Dicke model of 20 qubits

N = 20 qubits with Pauli matrices X, Y, Z couple to an untruncated mode through q = a + a† and y = ΣXᵢ/√N. In units of a's quantum,
H = a†a + 0.125ΣZᵢ + 0.5qy.
Enclose the ground energy E over all spin sectors, and ⟨q²⟩.

Bounds are rounded outwards (lower ones down, upper ones up), and product states' energies are rounded up. Gaps come from the printed numbers.

With |A|² = A†A, a†a = |a − a†|²/4 + q²/4 − 1/2, so the commuting coordinates x = (q, y) have the potential xᵀKx/4, with K = [1, 1; 1, 0]. The qubits' splitting is Δ = 0.25. If their total spin were an oscillator (Holstein–Primakoff), the squared frequencies would be the eigenvalues of diag(1, 0.25)(K + diag(0, 0.25)), so z² − 1.0625z − 0.1875 = 0 and z ≈ −0.154, 1.22. A negative root means that ⟨X⟩ = 0 is unstable at large N, so there is no estimate. A product state with ⟨X⟩ = 0.968, and each mode in its best Gaussian state, gives E ≤ −5.31249. Ritz's method on 1701 permutation-symmetric states about ⟨X⟩ = 0 gives E ≤ −5.32084, a gain of C ≈ 0.00835.

From below, subtract |A|²/4 for one operator A on each mode and each qubit, as if the ground state were a Gaussian in x.
For a: A = (a − a†) + 0.997q + 0.997y. Its commutator leaves (0.997 − 1)/2 = −0.0015.
For a qubit: A = −icY + 1.001(X − y/√20) + (0.072q + 0.076y)/√20. Its own X has the weight 1.001 + (0.076 − 1.001)/20 = 0.95475, so c = 0.25/0.95475 ≈ 0.261849 makes the commutator supply 0.125Z. In the sum over the group, Σ(X − y/√N)² = N − y² and its cross terms cancel, so the group costs 20(c² + 1.001²)/4 ≤ 5.35283.
Let W's rows be the linear forms in x that end each A. What is left of K is
K + diag(0, 1.001²) − WᵀW = [0.000807, 0.000519; 0.000519, 0.002216].
That is positive semidefinite, with the nonzero pivots 8.1e-4, 0.0019, so E ≥ −0.0015 − 5.35283 = −5.35433.

With more digits, and with parts of W left out:
restriction | lower bound | gap/C | time
no x in the mode's A (adiabatic) | −5.813 | 59 | 10 ms
W diagonal | −5.833 | 61 | 10 ms
no q in the qubits' A | −5.347 | 3.1 | 10 ms
no y in the mode's A | −5.800 | 57 | 10 ms
no restriction | −5.34489 | 2.9 | 10 ms

Re-optimized squares give H + 0.01q² ≥ −5.15644 and H − 0.01q² ≥ −5.54956. Subtracting E ≤ −5.32084 and dividing shows 16.44 ≤ ⟨q²⟩ ≤ 22.872 in the ground state, where a's vacuum has 1.

With one thing changed, and C taken afresh in each row:
change | product state's ⟨X⟩ | its energy | oscillator estimate | E | gap/C
mode–qubit couplings × 0.25 | 0 | −2.5000000 | −2.5135442 | [−2.5134850, −2.5134792] | 4.3e-4
× 0.5 | 0 | −2.5000 | −2.6096 | [−2.5822, −2.5795] | 0.034
× 0.75 | 0.896 | −3.368 | unstable | [−3.424, −3.388] | 1.8
× 1.5 | 0.994 | −11.3888 | unstable | [−11.4037, −11.3911] | 5.5
× 2 | 0.998 | −20.07811 | unstable | [−20.08650, −20.07892] | 9.4
each N × 4 | 0.968 | −21.2499 | unstable | [−21.2808, −21.2580] | 2.8
each N × 20 | 0.968 | −106.2499 | unstable | [−106.2805, −106.2579] | 2.8